12 repelling beads joined by 14 springs

Classical beads a to l move in a plane. Each of the springs ab, aj, bc, cd, de, dk, ef, el, fg, gh, hi, ij, il, jk has the energy r²/2, and each of the 66 pairs of beads adds 1/r, r being their distance. Springs can cross. Enclose the lowest energy E₀.

Bounds are rounded outwards (lower ones down, upper ones up), the best c down, and energies in other dimensions up. Unless stated otherwise, gaps come from the printed bounds.

For any w > 0, 1/r ≥ m(w) − wr²/2 with m = (3/2)w^(1/3), and equality at w = 1/r³. Giving each pair a weight w leaves Σ m(w) plus a quadratic form in the positions, with the matrix Ω = L − L(w), where L is the springs' graph Laplacian and L(w) that of the weights. So Ω ⪰ 0 proves E₀ ≥ Σ m(w).

Equal weights. The degrees are 2, 2, 2, 3, 3, 2, 2, 2, 3, 3, 2, 2, and det(λ − L) = λ(λ − 1)²(λ − 3)²(λ − 4)(λ² − 6λ + 7)(λ⁴ − 10λ³ + 31λ² − 32λ + 8). Its lowest nonzero root, 0.363595, must cover the eigenvalue 12w of L(w), so w = 0.03029 (rounded down) and E₀ ≥ 30.86.

Paths. There are 14, 20, 19, 10, 3 pairs at graph distances D = 1, 2, 3, 4, 5. Try w = c/D³. By Cauchy–Schwarz a pair's r² is at most D times the sum of r² along a shortest path, so it loads each spring there by c/D², shared equally among such paths. The loads, divided by c, are
de ij: 1 + 4/4 + (13/2)/9 + 5/16 + (3/2)/25 = 3.0947
aj cd ef hi: 1 + 3/4 + (9/2)/9 + (7/2)/16 + (3/2)/25 = 2.5288
dk el il jk: 1 + 3/4 + 4/9 + (11/6)/16 + (1/2)/25 = 2.329
ab bc fg gh: 1 + 2/4 + (5/2)/9 + (13/6)/16 + 1/25 = 1.9532
Loads up to 1 keep Ω ⪰ 0, so c ≈ 0.3231. The unrounded c gives m ≈ 1.0293, 0.5147, 0.3431, 0.2573, 0.2059 and E₀ ≥ 34.41. Testing Ω directly allows c = 0.4425, for 38.21.

Free weights. E is convex in the Gram matrix of the beads, so its minimum in 11 dimensions is easy to find, and its unrounded distances give the best w, here rounded down.
pairs | D | r | w | m | r in 2D
ab bc fg gh | 1 | 1.300 | 0.454 | 1.1529 | 1.33
aj cd ef hi | 1 | 1.473 | 0.312 | 1.0174 | 1.49
de ij | 1 | 1.662 | 0.217 | 0.9014 | 1.69
dk el il jk | 1 | 1.292 | 0.463 | 1.1604 | 1.23
ac fh | 2 | 2.192 | 0.0949 | 0.6842 | 2.27
ai ce df hj | 2 | 3.073 | 0.0344 | 0.4878 | 3.18
ak ck fl hl | 2 | 1.941 | 0.136 | 0.7714 | 1.78
bd bj eg gi | 2 | 2.454 | 0.0676 | 0.6110 | 2.50
dj ei | 2 | 2.285 | 0.0838 | 0.6564 | 2.44
dl ek ik jl | 2 | 2.274 | 0.085 | 0.6595 | 2.18
ad cj eh fi | 3 | 2.679 | 0.052 | 0.5599 | 2.79
ah cf | 3 | 4.523 | 0.0108 | 0.3316 | 4.67
al cl fk hk | 3 | 3.422 | 0.0249 | 0.4380 | 3.49
be bi dg gj | 3 | 3.930 | 0.0164 | 0.3811 | 4.06
bk gl | 3 | 2.265 | 0.086 | 0.6621 | 2.06
di ej | 3 | 2.825 | 0.0443 | 0.5308 | 2.97
kl | 3 | 2.388 | 0.0734 | 0.6280 | 1.93
ae ci dh fj | 4 | 3.801 | 0.0182 | 0.3946 | 3.96
ag bf bh cg | 4 | 5.331 | 0.0066 | 0.2814 | 5.48
bl gk | 4 | 3.898 | 0.0168 | 0.3842 | 3.99
af ch | 5 | 5.026 | 0.00787 | 0.2984 | 5.19
bg | 5 | 5.912 | 0.00483 | 0.2536 | 6.05
Ω has the diagonal 0.848, 0.803, 0.848, 1.606, 1.606, 0.848, 0.803, 0.848, 1.606, 1.606, 0.406, 0.406, and exact elimination finds only the positive pivots 0.848, 0.452, 0.317, 0.500, 0.681, 0.316, 0.143, 0.05, 0.03, 0.008, 0.001. So E₀ ≥ 41.44. Weights of 14 digits (0.01 s) give 41.46, and with the best of 150 descents in 2D,
41.46 ≤ E₀ ≤ 41.58.

Relative to the upper bound, the gap is 26% with equal weights, 17% with paths, 8.1% with the best c and 0.29% with free weights. The relaxed optimum spans 3 dimensions (numerically), with Σx² = 42.1, 10.0, 1.45 along its principal axes. The trial has Σx² = 44.8, 11.1. Of the gap, from unrounded values, 2.3% is the quadratic form Ω, and the tangents lose 97.7%, led by the rows of kl (24.7%), ak (20.9%) and bk (10.9%). The best energies found in 1D (54.23) and in 3D (41.47) obey the same bound.